Counting the bound states of a sum of exponentials

A particle in three dimensions has H = −∇² + V with V = −4e^(−r) − 4e^(−2r) (ħ²/2m = 1). How many levels E₀ < E₁ < … lie below the continuum among s states? Also enclose the highest of them.

Bounds are rounded outwards (lower ones down, upper ones up). Gaps and percentages come from the rounded numbers as printed.

All levels below are those among s states. On u = rψ, with u(0) = 0, H acts as −u″ + Vu. Put z = 1 − e^(−r) ∈ (0, 1), so that z′ = 1 − z and V = −8 + 12z − 4z². The continuum starts at 0, which is also the min–max value of any level that doesn't exist.

The Hulthén potential V₀ = −4/z has levels eₙ = −(4 + (n + 1)²)²/(2n + 2)² while (n + 1)² < 4, and a continuum from −4. Since
  z(V − V₀ − 4) = 4 − 12z + 12z² − 4z³ = 4(1 − z)(1 − z)² ≥ 0
min–max gives E₁ ≥ −4 + 4 = 0. So there is at most one level among s states.

Take u = (1 + 3z/2)φ with φ = z e^(−5r/6), so that u′/φ = 1/z + 7/6 − 17z/4. Averaging over the normalized φ², ⟨zⁿ⁺¹⟩/⟨zⁿ⟩ = 3(n + 3)/(3n + 14), so ⟨1/z²⟩ = 44/9, ⟨1/z⟩ = 11/6, ⟨z⟩ = 9/14, ⟨z²⟩ = 54/119, ⟨z³⟩ = 81/238 and ⟨z⁴⟩ = 729/2737. Then
  norm = ⟨1 + 3z + 9z²/4⟩ = 1 + 27/14 + 243/238 = 470/119
  kinetic = ⟨1/z² + 7/(3z) − 257/36 − 119z/12 + 289z²/16⟩ = 44/9 + 77/18 − 257/36 − 51/8 + 459/56 = 485/126
  potential = ⟨−8 − 12z + 14z² + 15z³ − 9z⁴⟩ = −8 − 54/7 + 108/17 + 1215/238 − 6561/2737 = −5203/782
and E₀ ≤ (485/126 − 5203/782)/(470/119) < −0.7100. That is below 0, so the count among s states is exactly one.

For real W(r), integrating ‖u′ + Wu‖² by parts gives H = A†A + U, with A = d/dr + W and U = V + W′ − W² (it is enough to treat u that vanish near r = 0). As A†A ≥ 0, E₀ ≥ inf U, and a number lies under U if the difference can be written with no negative term. With W = a/z + b, U = −(a² + a)/z² + (a − 2ab)/z − b² − 8 + 12z − 4z², and inf U is largest near a = −1.00 and b = 1.73. For W = 5/3 − 1/z,
  W′ = 1/z² − 1/z and W² = 1/z² − 10/(3z) + 25/9
  U = 7/(3z) − 97/9 + 12z − 4z²
  z(U + 7/6) = 7/3 − 173z/18 + 12z² − 4z³ = 4(z − 1/2)²(1 − z) + 4(z − 83/144)² + 23/5184 ≥ 0
so E₀ ≥ −7/6 > −1.1667.

So −1.1667 ≤ E₀ ≤ −0.7100, a gap of 64% of its binding energy. Numerically (uncertified) E₀ ≈ −0.71028. On the same scale the lower bound misses it by 64%, and the upper by 0.039%.